Intensity-dependent Rabi model: fourth level of a sector

A doublet (σz = ±1, σ₊ = σ₋† = |↑⟩⟨↓|) couples to an untruncated oscillator a. In units of a's quantum,
H = a†a + σz + 0.1(a√(a†a) + √(a†a)a†)(σ₊ + σ₋).
Enclose the fourth-lowest eigenvalue E among the states that H connects to |0,↓⟩ (no quanta).

Bounds are rounded outwards (lower ones down, upper ones up). Gaps and percentage errors come from the printed numbers.

a√(a†a)σ₊ annihilates |0,↓⟩, and √(a†a)a†σ₊ and √(a†a)a†σ₋ alternately generate |0,↓⟩, |1,↑⟩, |2,↓⟩, |3,↑⟩, |4,↓⟩, …. In this chain d(n) = ⟨n|H|n⟩ and β(n) = ⟨n−1|H|n⟩², counting sites from 0.
|2j,↓⟩: d(2j) = 2j − 1, β(2j) = 0.01(2j)².
|2j+1,↑⟩: d(2j+1) = (2j+1) + 1 = 2j + 2, β(2j+1) = 0.01(2j+1)².
Thus d = −1, 2, 1, 4, 3, 6, 5, 8, … and β = 0, 0.01, 0.04, 0.09, 0.16, 0.25, 0.36, 0.49, ….

For any weight q > 0, a link can lower the energy by at most qψ(n)² + (β/q)ψ(n−1)², by a completed square. So H ≥ diag R, with R(n) = d(n) − q(n) − β(n+1)/q(n+1) and q(0) = 0. For the tail, q(2j) = 0.32(2j) and q(2j+1) = 0.32(2j+1) give
R(2j) = 2j − 1 − 0.32(2j) − 0.03125(2j+1) = 1.2975j − 1.03125,
R(2j+1) = 2j + 2 − 0.32(2j+1) − 0.03125(2j+2) = 1.2975j + 1.6175.
Beyond site 7, R(n) ≥ R(8) = 4.15875 ≥ x = 2.79, so there the pivots of H − x, eliminated inwards by p(n) = d(n) − x − β(n+1)/p(n+1), are at least q(n). From q(8) = 2.56, rounding down:
p(7): 5.21 − 0.64/2.56 → 4.96
p(6): 2.21 − 0.49/4.96 → 2.111
p(5): 3.21 − 0.36/2.111 → 3.039
p(4): 0.21 − 0.25/3.039 → 0.127
p(3): 1.21 − 0.16/0.127 → −0.05
p(2): −1.79 + 0.09/0.05 → 0.01
p(1): −0.79 − 0.04/0.01 → −4.79
p(0): −3.79 + 0.01/4.79 → −3.788
With three negative pivots, Sylvester's law of inertia allows at most three levels below x, so E ≥ 2.79.

Cutting the chain after site 7 can only raise each level (Ritz). At x = 2.792, rounding up:
p(7): 5.208 → 5.208
p(6): 2.208 − 0.49/5.208 → 2.114
p(5): 3.208 − 0.36/2.114 → 3.038
p(4): 0.208 − 0.25/3.038 → 0.126
p(3): 1.208 − 0.16/0.126 → −0.061
p(2): −1.792 + 0.09/0.061 → −0.316
p(1): −0.792 + 0.04/0.316 → −0.665
p(0): −3.792 + 0.01/0.665 → −3.776
Four are negative, so E < 2.792.

Likewise, with more digits and enough sites to converge, for levels 1 to 5:
level | uncoupled | lower | upper
1 | −1 | −1.0034 | −1.0033
2 | 1 | 0.9325 | 0.9326
3 | 2 | 2.0399 | 2.0400
4 | 3 | 2.7908 | 2.7909
5 | 4 | 4.1486 | 4.1487
Levels 3 and 4 stay at least 0.750 apart.

Levels 3 to 5 have the mean spacing D ≈ 1.05. Each row is a separate certificate, whose pivots keep more digits than the worked ones.
last site kept | lower (pivots) | upper (chain cut there) | gap/D | time
3 | 1.56 (tail) | 4.03 | 2.4 | 3 ms
4 | 2.72 | 2.87 | 0.14 | 3 ms
5 | 2.7904 | 2.7948 | 0.0042 | 4 ms
6 | 2.79058 | 2.79102 | 4.2e-4 | 5 ms
8 | 2.79083372 | 2.79083413 | 3.9e-7 | 4 ms
9 | 2.7908339673 | 2.7908339746 | 7.0e-9 | 3 ms
(tail): set by the least R further out.

The uncertified eigenvector's largest weights are 88.3% on |4,↓⟩, 8.9% on |3,↑⟩ and 2.4% on |5,↑⟩, with ⟨a†a⟩ ≈ 3.93 and ⟨σz⟩ ≈ −0.774. Second-order perturbation theory about site 4 gives 3 − 0.16/1 − 0.25/3 ≈ 2.7567, which is too low by 3.3% of D.